Raising a lower bound with cutting planes, one fixed square at a time: one N–H σ bond and one lone pair of silylamine with its N–H4 bond stretched to 1.15 Å

Silylamine (H₅NSi, SMILES N[SiH3]), with its N–H4 bond stretched from 1.01 to 1.15 Å. We keep 4 electrons in 5 localized RHF/6-31G* orbitals, and freeze the other 22. Filled in the mean field: 1 = σ(N–H4), 2 = sp(N). Empty: 3 = σ*(N–H4), 4 = outer sp(N), 5 = outer σ(N–H4). Outer orbitals lie beyond the valence shells.

Let a_p and b_p remove an up and a down electron from orbital p, and E_pq = a_p†a_q + b_p†b_q. Then H = Σ h_pq E_pq + ½ Σ (pq|rs) (E_pq E_rs − δ_qr E_ps) is defined by these rounded integrals, with h_pq = h_qp and (pq|rs) = (qp|rs) = (rs|pq). Any others are set to zero. That can drop small repulsion integrals, apart from their mean field, which we add to h. With that and the rounding, this H is only a model of the active space. Energies are in millihartree.
h11 = −2349, h22 = −2054, h33 = −1564, h44 = −884, h55 = −640, h12 = −113, h13 = −287, h14 = 5, h15 = 251, h23 = −50, h24 = 354, h25 = −33, h34 = 13, h35 = 75, h45 = −25
(11|11) = 685, (11|22) = 500, (11|33) = 638, (11|44) = 460, (11|55) = 547, (22|22) = 646, (22|33) = 481, (22|44) = 569, (22|55) = 517, (33|33) = 648, (33|44) = 448, (33|55) = 508, (44|44) = 535, (44|55) = 462, (55|55) = 519
(12|12) = 34, (13|13) = 172, (14|14) = 15, (15|15) = 85, (23|23) = 24, (24|24) = 127, (25|25) = 58, (34|34) = 19, (35|35) = 47, (45|45) = 21
(11|12) = 19, (11|13) = 42, (11|15) = −139, (11|23) = 20, (11|24) = −104, (11|25) = −17, (11|35) = −35, (11|45) = 10, (22|12) = 26, (22|13) = 135, (22|14) = −8, (22|15) = −45, (22|23) = 10, (22|24) = −154, (22|25) = 48, (22|34) = −19, (22|35) = −26, (33|12) = 14, (33|15) = −123, (33|23) = 17, (33|24) = −110, (33|25) = −10, (33|35) = −21, (33|45) = 8, (44|12) = 25, (44|13) = 116, (44|15) = −46, (44|23) = 11, (44|24) = −133, (44|25) = 38, (44|34) = −18, (44|35) = −32, (55|12) = 10, (55|13) = 88, (55|15) = −74, (55|24) = −92, (55|35) = −22
(12|14) = −8, (12|15) = −19, (12|23) = 24, (12|24) = −11, (12|25) = 21, (12|34) = −21, (12|35) = −12, (12|45) = 14, (13|15) = −17, (13|24) = −75, (13|34) = −10, (13|35) = −58, (14|23) = −12, (14|24) = 9, (14|34) = 10, (15|23) = −16, (15|24) = 37, (15|34) = 8, (15|35) = 29, (15|45) = −8, (23|24) = −8, (23|25) = 9, (23|34) = −16, (23|35) = −10, (24|25) = −9, (24|34) = 8, (24|35) = 28, (24|45) = 13, (25|34) = −8, (25|45) = 9

E₀ is the lowest energy of this finite-basis H for 4 electrons with total spin 0. ⟨H⟩ is linear in the moments γ_pq = ⟨E_pq⟩ and Γ(pq|rs) = ⟨E_pq E_rs⟩ − δ_qr γ_ps, the spin-free one- and two-electron reduced density matrices (RDMs). As H is real, we can take the state to be real, with γ_pq = γ_qp and Γ(pq|rs) = Γ(rs|pq) = Γ(qp|sr). Minimizing ⟨H⟩ over all values of the moments that meet a chosen set of necessary conditions is a semidefinite program, and gives a lower bound (the variational 2-RDM method, or bootstrap).

Our operators are the excitations E_pq, the triplet excitations M_pq = √6 b_p†a_q, the singlet pairs S_pq = b_q a_p + b_p a_q, the triplet pairs T_pq = √6 a_q a_p, the hole pairs S† and T†, and c_p = √2 a_p and c†. The square roots only clear fractions. Averaging a state over all directions of its spin leaves γ and Γ unchanged, so we always do so, for trial states too. Then γ and Γ determine the averages of our operators' products. Normal ordering gives
⟨E_pq†E_rs⟩ = δ_pr γ_qs + Γ(qp|rs)
⟨M_pq†M_rs⟩ = 3δ_pr γ_qs − Γ(qp|rs) − 2Γ(qs|rp)

The N-representability conditions that we impose are:
- Sum rules, two for the number of electrons and one for the total spin: Σ γ_pp = 4, Σ_r Γ(pq|rr) = 3γ_pq and Σ_r Γ(pr|rq) = 0.
- Box bounds: 0 ≤ γ_pp ≤ 2, 0 ≤ Γ(pp|qq) ≤ 4, and any other γ is within ±1 and Γ within ±2.
- ⟨A†A⟩ ≥ 0 for each single operator A above.
- The square O†O has ⟨O†O⟩ ≥ 0 for every real combination O of the operators in a chosen basis, so that their moment matrix ⟨A†B⟩ is positive semidefinite. It has a block for each type of operator, and the constant 1 counts as type E. Complete blocks give the P (S, T), Q (S†, T†) and G (E, M) conditions.

This H is small enough to diagonalize, so we do that first. To make a trial state, we take the main kets of the exact lowest state, and optimize and round their amplitudes. This trial state, which we don't normalize, gives an upper bound. In its kets, pq creates the singlet pair a_p†b_q† + a_q†b_p†, and pp creates a_p†b_p†.
ψ = 200|11 22⟩ − 22|22 33⟩ − 11|11 44⟩ + 5|13 24⟩ − 5|22 55⟩ − 4|11 55⟩ − 3|11 33⟩ − 2|12 34⟩ + 2|15 23⟩ − 2|15 24⟩ + 2|33 44⟩ − |11 35⟩ − |12 33⟩ + |22 35⟩
Its energy is U ≈ −5582.824, and its correlation energy, counted from its first ket, is 40. The orbitals hold 1.97, 1.99, 0.03, 0.01 and 0.00 electrons. By the gap we mean U minus the lower bound, and by a gain or loss a rise or fall of the lower bound. We also solve with complete blocks beforehand, and use that bound and E₀ to judge our progress and decide when to stop.

We start with these operators in the basis:
Complete blocks: S, S†, T, T†
The bound is then −5647.4.

Instead of enlarging the basis, we now add cutting planes: single conditions ⟨O†O⟩ ≥ 0, in which O has up to 4 terms with fixed coefficients. The most violated cut on a few operators is the lowest eigenvector of their moment matrix at the minimizer. We also try 1 − θ times that matrix plus θ times the trial state's, which favours an O that nearly annihilates ψ. The eigenvectors are scaled and rounded to integers.

If the square averages to −v at the minimizer and to s in ψ, then moving the minimizer a fraction v/(v + s) of the way to ψ satisfies the cut. So its gain has the ceiling gap × v/(v + s). At each step we search all the operators, in the basis or not, for small sets that give a violated cut, and shortlist up to ten by cheap estimates that use ψ. We make their cuts for θ = 0, 0.5, 0.8 and 0.95, and discard any that the minimizer satisfies. We try the rest by solving again, and keep the best. Those that we show or work through are picked afterwards: the winner, and a random sample that favours cuts from the same set. Choices are made before rounding, and ties or very near ties are broken arbitrarily. Gains, losses and computed bounds follow from the rounded gaps, so a very small gain or loss shows as zero. Moments, matrix entries, weights and other diagnostics are each rounded from unrounded values, so they can disagree in the last digits, or show as zero when small. Numbers are computed in floating point unless they are called proved. Proved bounds are rounded outwards, and the windows between them come from the printed numbers, as do percentages. By the minimizer we mean the optimal moments, taken near their analytic centre if they aren't unique.

Step 1, showing only what we keep:
step | gap | θ | O | ⟨O†O⟩ | in ψ | ceiling | gain
1 | 64.6 | 0.95 | 15 E13 − 14 E24 + 3 E31 − 2 E42 | −85 | 1.2 | 64 | 43.2

The dual solution is a certificate: it writes ⟨H⟩ as the bound plus nonnegative terms, such as weighted squares. A term's slack is its value in ψ, so the slacks add up to the gap and show where the bound, or ψ, falls short. In a tight certificate, an operator's square can therefore have a large weight only if the operator nearly annihilates ψ. A certificate's split into squares isn't unique, so squares that we quote in different places can come from different splits.

Step 2. The gap is 21.37. We try 23 cuts, and show 8.
The minimizer has Γ(15|24) = −0.21 (−0.04 in ψ; coefficient 74 in ⟨H⟩, counting every term with this moment) and Γ(15|23) = 0.16 (0.04 in ψ; coefficient −32 in ⟨H⟩). For A = E15, B = E32 and C = E42,
⟨A†A⟩ = γ55 + Γ(15|51) = 0.0095
⟨A†B⟩ = Γ(15|23) = 0.156, ⟨B†B⟩ = γ22 + Γ(23|32) = 1.95
⟨A†C⟩ = Γ(15|24) = −0.211, ⟨B†C⟩ = Γ(23|42) = 0.00, ⟨C†C⟩ = γ22 + Γ(24|42) = 1.98
In ψ, these entries are 0.0028; 0.039, 1.96; −0.039, 0.00, 1.99.
θ | O | ⟨O†O⟩ | in ψ | ceiling | gain
0 | 10A − B + C | −2.5 | 2.7 | 10.3 | 2.38
0.5 | 15A − B + C | −4.9 | 2.2 | 14.7 | 4.07
0.8 | 24A − B + C | −8.2 | 1.8 | 17.5 | 4.59
0.95 | 36A − B + C | −10 | 2.0 | 17.8 | 3.34
0 | 4 E23 − 4 E24 − 2 E15 − E51 | −1.1 | 1.5 | 9.0 | 1.85
0.8 | 15 E15 + 8 E24 + E42 + E51 | −8.6 | 1.4 | 18.4 | 6.14
0 | 6 E23 − 5 E24 − E51 | −1.5 | 1.5 | 10.7 | 2.12
0.95 | 33 M13 − 26 M25 − 4 M31 + M52 | −40 | 2.2 | 20.3 | 0.92
We keep the square of 15 E15 + 8 E24 + E42 + E51. To see why E24 and E42 go together, note that E24|11 44⟩ = E42|11 22⟩. These kets have amplitudes −11 and 200 in ψ, so they cancel in E24 + 0.055 E42. Its square averages to 0.0079 in ψ, against 0.014 for E24 alone.

Step 3. The gap is 15.23. We try 20 cuts, and show 7.
Slack in each block or other part of the certificate, leaving out any that rounds to zero: single operators 0.9, cuts 2.6, S 4.0, S† 2.9, T 4.6, T† 0.2.
The minimizer has Γ(13|25) = −0.13 (−0.02 in ψ; coefficient 0 in ⟨H⟩). For A = E13, B = E25, C = E31 and D = E52,
⟨A†A⟩ = γ33 + Γ(13|31) = 0.031
⟨A†B⟩ = Γ(13|52) = −0.001, ⟨B†B⟩ = γ55 + Γ(25|52) = 0.0070
⟨A†C⟩ = Γ(13|13) = −0.235, ⟨B†C⟩ = Γ(13|25) = −0.130, ⟨C†C⟩ = γ11 + Γ(13|31) = 1.97
⟨A†D⟩ = Γ(13|25) = −0.13, ⟨B†D⟩ = Γ(25|25) = −0.101, ⟨C†D⟩ = Γ(13|52) = 0.00, ⟨D†D⟩ = γ22 + Γ(25|52) = 1.98
In ψ, these entries are 0.0312; 0.0025, 0.00122; −0.2165, −0.0196, 1.973; −0.02, −0.039, 0.002, 1.99.
θ | O | ⟨O†O⟩ | in ψ | ceiling | gain
0 | 9A + 9B + 2C + D | −4.5 | 3.4 | 8.7 | 1.47
0.5 | 13B + 11A + 2C + D | −8.1 | 2.6 | 11.5 | 2.18
0.8 | 23B + 12A + 2C + D | −14 | 1.9 | 13.4 | 2.37
0.95 | 37B + 5A + C + D | −6.8 | 0.64 | 13.9 | 0.89
0.5 | 8 E25 + 6 E13 + E31 | −1.5 | 0.50 | 11.4 | 1.69
0.95 | 32 E15 − E32 | −2.4 | 2.4 | 7.6 | 0.27
0 | 12 M25 − 11 M13 + 2 M31 − M52 | −11 | 5.5 | 10.2 | 0.87
We keep the square of 23 E25 + 12 E13 + 2 E31 + E52. Note that E25|11 55⟩ = E52|11 22⟩. These kets have amplitudes −4 and 200 in ψ, so they cancel in E25 + 0.02 E52. Its square averages to 0.00045 in ψ, against 0.0012 for E25 alone.

Step 4. The gap is 12.86. We try 15 cuts, and show 3.
Terms with most slack, taking at most one from each block: the square of E15 + 0.53 E24 + 0.07 E42 + 0.07 E51 with weight 302 has 1.8; the square of S13 − 0.53 S35 − 0.34 S25 − 0.29 S33 + … with weight 104 has 1.3.
The minimizer has Γ(13|42) = −0.031 (−0.020 in ψ; coefficient −150 in ⟨H⟩). For A = E24 and B = E13,
⟨A†A⟩ = γ44 + Γ(24|42) = 0.014
⟨A†B⟩ = Γ(13|42) = −0.0307, ⟨B†B⟩ = γ33 + Γ(13|31) = 0.030
In ψ, these entries are 0.014; −0.0196, 0.0312.
θ | O | ⟨O†O⟩ | in ψ | ceiling | gain
0 | 3A + 2B | −0.12 | 0.016 | 11.3 | 0.95
0.95 | 40 E23 + E32 − E51 | −6.1 | 1.6 | 10.2 | 0.25
0 | M33 + M44 | −0.013 | 0.017 | 5.6 | 0.40
We keep the square of 3 E24 + 2 E13. Since E13 takes an electron from the nearly empty σ*(N–H4), it nearly annihilates ψ, and its square averages to only 0.031 there.

Step 5. The gap is 11.91. We try 21 cuts, and show 7.
The minimizer has Γ(15|23) = 0.13 (0.04 in ψ; coefficient −32 in ⟨H⟩). For A = M13, B = M25, C = M31 and D = M52,
⟨A†A⟩ = 3γ33 − 2Γ(11|33) − Γ(13|31) = 0.071
⟨A†B⟩ = −2Γ(12|53) − Γ(13|52) = 0.001, ⟨B†B⟩ = 3γ55 − 2Γ(22|55) − Γ(25|52) = 0.015
⟨A†C⟩ = −3Γ(13|13) = 0.63, ⟨B†C⟩ = −Γ(13|25) − 2Γ(15|23) = −0.206, ⟨C†C⟩ = 3γ11 − 2Γ(11|33) − Γ(13|31) = 5.92
⟨A†D⟩ = −Γ(13|25) − 2Γ(15|23) = −0.21, ⟨B†D⟩ = −3Γ(25|25) = 0.23, ⟨C†D⟩ = −2Γ(12|53) − Γ(13|52) = 0.00, ⟨D†D⟩ = 3γ22 − 2Γ(22|55) − Γ(25|52) = 5.95
In ψ, these entries are 0.07314; −0.00778, 0.0037; 0.6495, −0.0587, 5.897; −0.059, 0.1175, −0.01, 5.96.
θ | O | ⟨O†O⟩ | in ψ | ceiling | gain
0 | 13A − 13B − 2C + D | −11 | 3.8 | 8.9 | 0.71
0.5 | 16A − 15B − 2C + D | −16 | 2.4 | 10.4 | 0.96
0.8 | 23A − 22B − 3C + D | −31 | 2.2 | 11.1 | 0.99
0.95 | 33B − 32A + 4C − D | −57 | 2.4 | 11.4 | 0.93
0.5 | 17 E23 − 5 E15 − E51 | −2.0 | 1.0 | 7.9 | 0.41
0.8 | 28 E23 − E51 | −3.2 | 1.3 | 8.5 | 0.22
0.8 | 8 M13 − 6 M25 − M31 | −1.7 | 0.36 | 9.8 | 0.48
We keep the square of 23 M13 − 22 M25 − 3 M31 + M52. Note that M25|11 55⟩ = −M52|11 22⟩. These kets have amplitudes −4 and 200 in ψ, so they cancel in M25 − 0.02 M52. Its square averages to 0.0014 in ψ, against 0.0037 for M25 alone.

Step 6. The gap is 10.92. We try 11 cuts, and show 6.
The minimizer has Γ(11|11) = 1.974 (1.965 in ψ) and Γ(44|44) = 0.010 (0.006 in ψ). For A = M11 and B = M44,
⟨A†A⟩ = 3γ11 − 3Γ(11|11) = 0.000
⟨A†B⟩ = −Γ(11|44) − 2Γ(14|41) = 0.010, ⟨B†B⟩ = 3γ44 − 3Γ(44|44) = 0.002
In ψ, these entries are 0.014; 0.003, 0.013.
θ | O | ⟨O†O⟩ | in ψ | ceiling | gain
0 | A − B | −0.018 | 0.021 | 5.0 | 0.21
0.95 | 5 E34 + 4 E21 − 3 E12 − 2 E43 | −0.37 | 0.084 | 8.9 | 0.20
0.5 | 26 E13 − 15 E15 + 3 E31 − 2 E42 | −4.6 | 1.1 | 8.8 | 0.38
0.5 | 2 M11 − 2 M44 + M25 − M33 | −0.14 | 0.12 | 5.9 | 0.18
0.5 | 2 M11 − 2 M44 + M25 | −0.093 | 0.087 | 5.6 | 0.15
0.8 | M33 + M44 | −0.014 | 0.017 | 4.9 | 0.26
We keep the square of 26 E13 − 15 E15 + 3 E31 − 2 E42. Note that E13|22 33⟩ = E31|11 22⟩. These kets have amplitudes −22 and 200 in ψ, so they cancel in E13 + 0.11 E31. Its square averages to 0.0075 in ψ, against 0.031 for E13 alone.

Step 7. The gap is 10.54. We try 17 cuts, and show 6.
The minimizer has Γ(33|55) = 0.008 (0.000 in ψ) and Γ(35|35) = 0.010 (0.006 in ψ; coefficient 47 in ⟨H⟩). For A = M35, B = M53 and C = M12,
⟨A†A⟩ = 3γ55 − 2Γ(33|55) − Γ(35|53) = 0.0075
⟨A†B⟩ = −3Γ(35|35) = −0.0294, ⟨B†B⟩ = 3γ33 − 2Γ(33|55) − Γ(35|53) = 0.068
⟨A†C⟩ = −Γ(12|53) − 2Γ(13|52) = −0.0145, ⟨B†C⟩ = −Γ(12|35) − 2Γ(15|32) = 0.000, ⟨C†C⟩ = 3γ22 − 2Γ(11|22) − Γ(12|21) = 0.06
In ψ, these entries are 0.0078; −0.018, 0.085; −0.0076, 0.002, 0.08.
θ | O | ⟨O†O⟩ | in ψ | ceiling | gain
0 | 5A + 2B + C | −0.21 | 0.19 | 5.5 | 0.26
0.5 | 6A + 2B + C | −0.28 | 0.19 | 6.3 | 0.30
0.8 | 7A + 2B + C | −0.33 | 0.20 | 6.6 | 0.29
0.95 | 8A + 2B + C | −0.36 | 0.23 | 6.4 | 0.25
0.5 | 3 M35 + M12 + M21 + M53 | −0.14 | 0.087 | 6.5 | 0.45
0.8 | M33 + M44 | −0.010 | 0.017 | 3.9 | 0.13
We keep the square of 3 M35 + M12 + M21 + M53. Since M53 takes an electron from the nearly empty σ*(N–H4), it nearly annihilates ψ, and its square averages to only 0.085 there.

Step 8. The gap is 10.09. We try 14 cuts, and show 7.
The minimizer has Γ(24|24) = −0.142 (−0.110 in ψ; coefficient 127 in ⟨H⟩) and Γ(24|42) = 0.0003 (0.0036 in ψ; coefficient 127 in ⟨H⟩). For A = E24, B = E31, C = E42 and D = E51,
⟨A†A⟩ = γ44 + Γ(24|42) = 0.0111
⟨A†B⟩ = Γ(13|24) = 0.1128, ⟨B†B⟩ = γ11 + Γ(13|31) = 1.97
⟨A†C⟩ = Γ(24|24) = −0.1415, ⟨B†C⟩ = Γ(13|42) = −0.02, ⟨C†C⟩ = γ22 + Γ(24|42) = 1.99
⟨A†D⟩ = Γ(15|24) = −0.0576, ⟨B†D⟩ = Γ(13|51) = 0.00, ⟨C†D⟩ = Γ(15|42) = 0.00, ⟨D†D⟩ = γ11 + Γ(15|51) = 1.97
In ψ, these entries are 0.01395; 0.1187, 1.973; −0.1099, −0.02, 1.99; −0.039, 0.00, 0.004, 1.97.
θ | O | ⟨O†O⟩ | in ψ | ceiling | gain
0 | 29A − 2B + 2C + D | −5.5 | 1.0 | 8.5 | 1.46
0.5 | 32A − 2B + 2C + D | −6.9 | 0.53 | 9.4 | 1.52
0.8 | 40A − 2B + 2C + D | −10 | 0.6 | 9.5 | 1.11
0.8 | 3 E21 + 3 E34 − 2 E12 − 2 E43 | −0.15 | 0.042 | 7.9 | 0.14
0.5 | 24 E24 + 11 E13 + E42 | −2.0 | 0.81 | 7.2 | 0.35
0 | 15 E24 − E31 + E42 | −1.1 | 0.29 | 8.0 | 0.97
0.8 | M33 + M44 | −0.0081 | 0.017 | 3.3 | 0.09
We keep the square of 32 E24 − 2 E31 + 2 E42 + E51. Note that E24|13 24⟩ = 2 E31|11 22⟩ and E24|12 34⟩ = −E31|11 22⟩. In ψ, |13 24⟩, |12 34⟩ and |11 22⟩ have amplitudes 5, −2 and 200, so they cancel in E24 − 0.06 E31. Its square averages to 0.0068 in ψ, against 0.014 for E24 alone.

Step 9. The gap is 8.57. We try 16 cuts, and show 7.
Terms with most slack: the square of E15 + 0.53 E24 + 0.07 E42 + 0.07 E51 with weight 154 has 0.9; the square of S14 + 0.66 S45 + 0.61 S34 − 0.35 S55 + … with weight 70 has 0.8.
The minimizer has Γ(13|52) = −0.002 (0.002 in ψ; coefficient 0 in ⟨H⟩). For A = E13, B = E25, C = E31 and D = E42,
⟨A†A⟩ = γ33 + Γ(13|31) = 0.0303
⟨A†B⟩ = Γ(13|52) = −0.0024, ⟨B†B⟩ = γ55 + Γ(25|52) = 0.0043
⟨A†C⟩ = Γ(13|13) = −0.213, ⟨B†C⟩ = Γ(13|25) = −0.021, ⟨C†C⟩ = γ11 + Γ(13|31) = 1.97
⟨A†D⟩ = Γ(13|24) = 0.126, ⟨B†D⟩ = Γ(24|25) = 0.017, ⟨C†D⟩ = Γ(13|42) = −0.02, ⟨D†D⟩ = γ22 + Γ(24|42) = 1.99
In ψ, these entries are 0.03123; 0.0025, 0.0012; −0.2165, −0.0196, 1.973; 0.1187, 0, −0.02, 1.99.
θ | O | ⟨O†O⟩ | in ψ | ceiling | gain
0 | 16A + 11B + 2C − D | −1.6 | 0.47 | 6.6 | 0.31
0.5 | 16A + 10B + 2C − D | −1.5 | 0.44 | 6.6 | 0.31
0.8 | 17A + 9B + 2C − D | −1.5 | 0.39 | 6.8 | 0.27
0.8 | 3 E21 + 3 E34 − 2 E12 − 2 E43 | −0.17 | 0.042 | 6.9 | 0.20
0 | M11 − M22 + M33 − M44 | −0.052 | 0.017 | 6.5 | 0.10
0.5 | 3 M44 + 2 M22 − M11 | −0.13 | 0.045 | 6.4 | 0.14
0.5 | M22 + M44 | −0.014 | 0.0037 | 6.8 | 0.12
We keep the square of 16 E13 + 11 E25 + 2 E31 − E42.

Step 10. The gap is 8.26. We try 10 cuts, and show 5.
The minimizer has Γ(12|43) = 0.024 (0.015 in ψ; coefficient −42 in ⟨H⟩). For A = E21 and B = E43,
⟨A†A⟩ = γ11 + Γ(12|21) = 0.0127
⟨A†B⟩ = Γ(12|43) = 0.0238, ⟨B†B⟩ = γ33 + Γ(34|43) = 0.0293
In ψ, these entries are 0.0117; 0.01464, 0.0287.
θ | O | ⟨O†O⟩ | in ψ | ceiling | gain
0 | 3A − 2B | −0.054 | 0.044 | 4.6 | 0.08
0.95 | 2A − B | −0.015 | 0.017 | 3.9 | 0.06
0.8 | 4 E25 + 3 E21 − 2 E43 | −0.066 | 0.064 | 4.2 | 0.09
0 | 3 M44 − 2 M11 − 2 M15 + 2 M22 | −0.22 | 0.10 | 5.7 | 0.19
0.5 | M22 + M44 | −0.012 | 0.0037 | 6.3 | 0.07
We keep the square of 3 M44 − 2 M11 − 2 M15 + 2 M22. The sum M22 + M44 is √6 times the spin-lowering operator of sp(N) and outer sp(N) together, whose spins largely cancel: its square averages to 0.0037 in ψ, against 0.014 for M22 alone.

Step 11. The gap is 8.07. We try 12 cuts, and show 6.
Slack by part: single operators 0.2, cuts 2.7, S 2.4, S† 1.5, T 1.3.
The minimizer has Γ(12|43) = 0.026 (0.015 in ψ; coefficient −42 in ⟨H⟩). For A = E34 and B = E12,
⟨A†A⟩ = γ44 + Γ(34|43) = 0.0163
⟨A†B⟩ = Γ(12|43) = 0.02625, ⟨B†B⟩ = γ22 + Γ(12|21) = 0.0305
In ψ, these entries are 0.01028; 0.01464, 0.02947.
θ | O | ⟨O†O⟩ | in ψ | ceiling | gain
0 | 4A − 3B | −0.095 | 0.078 | 4.4 | 0.04
0.5 | 3A − 2B | −0.046 | 0.035 | 4.6 | 0.04
0.95 | 2A − B | −0.0093 | 0.012 | 3.5 | 0.02
0.95 | 2 E14 − E23 | −0.015 | 0.0039 | 6.4 | 0.07
0 | 3 E21 − 2 E43 | −0.042 | 0.044 | 3.9 | 0.04
0 | 6 M35 − 2 M11 + 2 M53 + M12 | −0.11 | 0.13 | 3.7 | 0.08
We keep the square of 6 M35 − 2 M11 + 2 M53 + M12.

Step 12. The gap is 7.99. We try 15 cuts, and show 7.
The minimizer has Γ(12|43) = 0.027 (0.015 in ψ; coefficient −42 in ⟨H⟩). For A = E34, B = E12 and C = E23,
⟨A†A⟩ = γ44 + Γ(34|43) = 0.01642
⟨A†B⟩ = Γ(12|43) = 0.02717, ⟨B†B⟩ = γ22 + Γ(12|21) = 0.0322
⟨A†C⟩ = Γ(23|43) = 0.00257, ⟨B†C⟩ = Γ(12|32) = −0.00044, ⟨C†C⟩ = γ33 + Γ(23|32) = 0.00286
In ψ, these entries are 0.0103; 0.01464, 0.0295; 0, 0, 0.0020.
θ | O | ⟨O†O⟩ | in ψ | ceiling | gain
0 | 3A − 2B − C | −0.064 | 0.037 | 5.1 | 0.04
0.8 | 3A − 2B − 2C | −0.072 | 0.043 | 5.0 | 0.05
0.95 | 3C − 2A + B | −0.019 | 0.030 | 3.1 | 0.02
0 | 3 E34 − 2 E12 + 2 E14 − 2 E23 | −0.12 | 0.043 | 5.9 | 0.05
0.8 | 2 E14 − E23 | −0.015 | 0.0039 | 6.3 | 0.05
0.8 | 40 E15 − 20 E23 + 2 E51 + E42 | −3.9 | 3.5 | 4.2 | 0.11
0.5 | 3 E21 − 2 E43 | −0.043 | 0.044 | 3.9 | 0.03
We keep the square of 40 E15 − 20 E23 + 2 E51 + E42.

Steps 13 to 16, showing only what we keep:
step | gap | θ | O | ⟨O†O⟩ | in ψ | ceiling | gain
13 | 7.88 | 0.95 | 4 M55 + M11 − M35 | −0.030 | 0.038 | 3.5 | 0.09
14 | 7.79 | 0.8 | 4 E34 − 3 E12 + 3 E21 − 2 E43 | −0.20 | 0.067 | 5.8 | 0.07
15 | 7.72 | 0 | 18 E13 − 16 E24 + 3 E31 − 2 E42 | −1.0 | 0.58 | 4.9 | 0.05
16 | 7.67 | 0 | 2 E14 − E23 | −0.015 | 0.0039 | 6.1 | 0.06

With 16 cuts, the bound is −5590.43 and the gap is 7.61. We stop here, because our limited search finds no candidate that gains much, though a wider one might. These are the cuts' weights in the final certificate, and what each is now worth:
step | gain when added | weight now | loss if removed now
1 | 43.2 | 0.13 | 0.05
2 | 6.14 | 0.50 | 1.08
3 | 2.37 | 0.11 | 0.08
4 | 0.95 | 0 | 0.00
5 | 0.99 | 0.051 | 0.90
6 | 0.38 | 0.30 | 1.77
7 | 0.45 | 0.67 | 0.00
8 | 1.52 | 0.35 | 2.06
9 | 0.31 | 0.11 | 0.03
10 | 0.19 | 0.69 | 0.03
11 | 0.08 | 1.3 | 0.06
12 | 0.11 | 0.059 | 0.12
13 | 0.09 | 3.5 | 0.06
14 | 0.07 | 1.2 | 0.13
15 | 0.05 | 0.18 | 0.11
16 | 0.06 | 7.0 | 0.06
Putting the cuts' terms into the basis instead (27 more operators), so that the solver can choose the coefficients, leaves a gap of 4.32.

For comparison, we can always take the most violated cut that we find, with θ = 0. To offset the factors √6, we divide the violations in blocks M, T and T† by 3 before comparing them. That gives these cuts and gaps: 2 E13 − 2 E24 + E31 − E42 → 49.2; 4 E13 − 4 E24 + E31 − E42 → 26.80; 5 E15 + 5 E24 + E42 + E51 → 24.34; 11 E13 + 11 E25 + 2 E31 + E52 → 23.29; 7 E13 − 7 E24 + E31 − E42 → 18.06; 9 E24 + 6 E15 − E31 + E42 → 14.79; 10 E15 + 7 E24 + E42 + E51 → 13.45; 12 E23 − 9 E15 + E32 − E51 → 13.03; 21 E13 − 9 E15 + 3 E31 − 2 E42 → 11.88; 31 E24 − 2 E31 + 2 E42 + E51 → 10.50. After as many cuts, the search above had 8.07.

Completing every block, which gives all of P, Q and G, would leave a gap of 2.315. Adding the T1 and T2 conditions as well, ⟨O†O + OO†⟩ ≥ 0 for every cubic O, would leave 0.598.

The sum-of-squares certificate for the conditions that we chose, rounded to rational numbers and verified in exact arithmetic, proves E₀ ≥ −5590.44.

With the trial state, we have proved −5590.44 ≤ E₀ ≤ −5582.82, a window of 7.62, or 19% of ψ's correlation energy. Our earlier diagonalization gave E₀ ≈ −5583.41, so the lower bound is off by 7.03 and the upper by 0.59.